Building the Kantorovich potential of three electrons on 8 sites of a square lattice

A finite lattice model has three electrons, at most one per site. The sites are A (0,0), B (2,0), C (0,1), D (2,1), E (0,2), F (1,2), G (2,2), H (1,3):

  A   B
  C   D
  E F G
    H

The softened Coulomb pair energy 200/√(r² + 1) is rounded to w = 141, 115, 89, 82, 67, 60 at squared distances r² = 1, 2, 4, 5, 8, 10. The mean occupations are ρ = A 0.2, B 0.2, C 0.5, D 0.4, E 0.4, F 0.7, G 0.4, H 0.2. A plan is a mixture of configurations (lists of occupied sites) with these means, and V is the least mean repulsion of any plan. No quantum state with these occupations has less.

The pair energies are
   B   C   D   E   F   G   H
A 89 141  82  89  82  67  60
B     82 141  67  82  89  60
C         89 141 115  82  82
D             82 115 141  82
E                141  89 115
F                    141 141
G                        115

Given any potential u on the sites, call a configuration's repulsion minus its sum of u its net energy. If c is the lowest of the 56 net energies, averaging gives V ≥ c + Σ u_i ρ_i. Start from the Hartree potential Σ_{j≠i} w_ij ρ_j, rounded: u = A 253, B 247, C 266, D 275, E 292, F 277, G 286, H 289. The lowest is ADH, with c = 224 − 253 − 275 − 289 = −593, so V ≥ −593 + 825.9 = 232.9.

If every lowest configuration has at most k electrons in a set S, but ρ(S) > k, raising u on S by δ gains δ(ρ(S) − k), until a fuller configuration ties. Each step scans many sets for an S with a large gain. It lists the configurations that are lowest, then one that ties with them soonest and its present net energy. A site written twice counts double, and is raised by 2δ.
1. S = F has ρ = 0.7 but gets none from ADH. AFH has 1 there, at 283 − 253 − 277 − 289 = −536, so δ = 57. Now u = (253, 247, 266, 275, 292, 334, 286, 289), c = −593, V ≥ 272.8.
2. S = CDEF has ρ = 2 but gets 1 from ADH, AFH. ADF has 2 there, at 279 − 253 − 275 − 334 = −583, so δ = 10. Now u = (253, 247, 276, 285, 302, 344, 286, 289), c = −603, V ≥ 282.8.
3. S = CEFGH has ρ = 2.2 but gets at most 2 from ADF, ADH, AFH, BEF. CGH has 3 there, at 279 − 276 − 286 − 289 = −572, so δ = 31. Now u = (253, 247, 307, 285, 333, 375, 317, 320), c = −665, V ≥ 289.
4. S = ACDE has ρ = 1.5 but gets 1 from AFH, BEF, CGH. CDH has 2 there, at 253 − 307 − 285 − 320 = −659, so δ = 6. Now u = (259, 247, 313, 291, 339, 375, 317, 320), c = −671, V ≥ 292.
5. S = DFG has ρ = 1.5 but gets 1 from AFH, BEF, CDH, CGH, DEH. CFG has 2 there, at 338 − 313 − 375 − 317 = −667, so δ = 4. Now u = (259, 247, 313, 295, 339, 379, 321, 320), c = −675, V ≥ 294.
6. S = ABDG has ρ = 1.2 but gets 1 from AFH, BEF, CDH, CFG, CGH, DEF, DEH. AEG has 2 there, at 245 − 259 − 339 − 321 = −674, so δ = 1. Now u = (260, 248, 313, 296, 339, 379, 322, 320), c = −676, V ≥ 294.2.
7. S = AABBCDDFG has ρ = 3.2 but gets at most 3 from AEG, AFH, BEF, CDH, CFG, CGH, DEF, DEH. AFG has 4 there, at 290 − 260 − 379 − 322 = −671, so δ = 5. Now u = (270, 258, 318, 306, 339, 384, 327, 320), c = −691, V ≥ 295.2.
8. S = AABCCDEF has ρ = 3.1 but gets 3 from AEG, AFG, AFH, BEF, CDH, CFG, DEF. CDF has 4 there, at 319 − 318 − 306 − 384 = −689, so δ = 2. Now u = (274, 260, 322, 308, 341, 386, 327, 320), c = −697, V ≥ 295.4.

The lowest configurations can now be mixed into ρ, and such a plan attains the bound:
probability | configuration | repulsion | sum of u
0.2 | BEF | 67 + 82 + 141 = 290 | 987
0.2 | CDH | 89 + 82 + 82 = 253 | 950
0.2 | CFG | 115 + 82 + 141 = 338 | 1035
0.1 | AEG | 89 + 67 + 89 = 245 | 942
0.1 | AFG | 82 + 67 + 141 = 290 | 987
0.1 | CDF | 89 + 115 + 115 = 319 | 1016
0.1 | DEF | 82 + 115 + 141 = 338 | 1035
Hence V = 0.2·290 + 0.2·253 + 0.2·338 + 0.1·245 + 0.1·290 + 0.1·319 + 0.1·338 = 295.4, which is 117.65 below the mean field, Σ_{i<j} w_ij ρ_i ρ_j = 413.05. Relative to that 117.65, the gap was 53% initially, 11% after step 2, 2.9% after step 4, 1.0% after step 6 and 0.17% after step 7.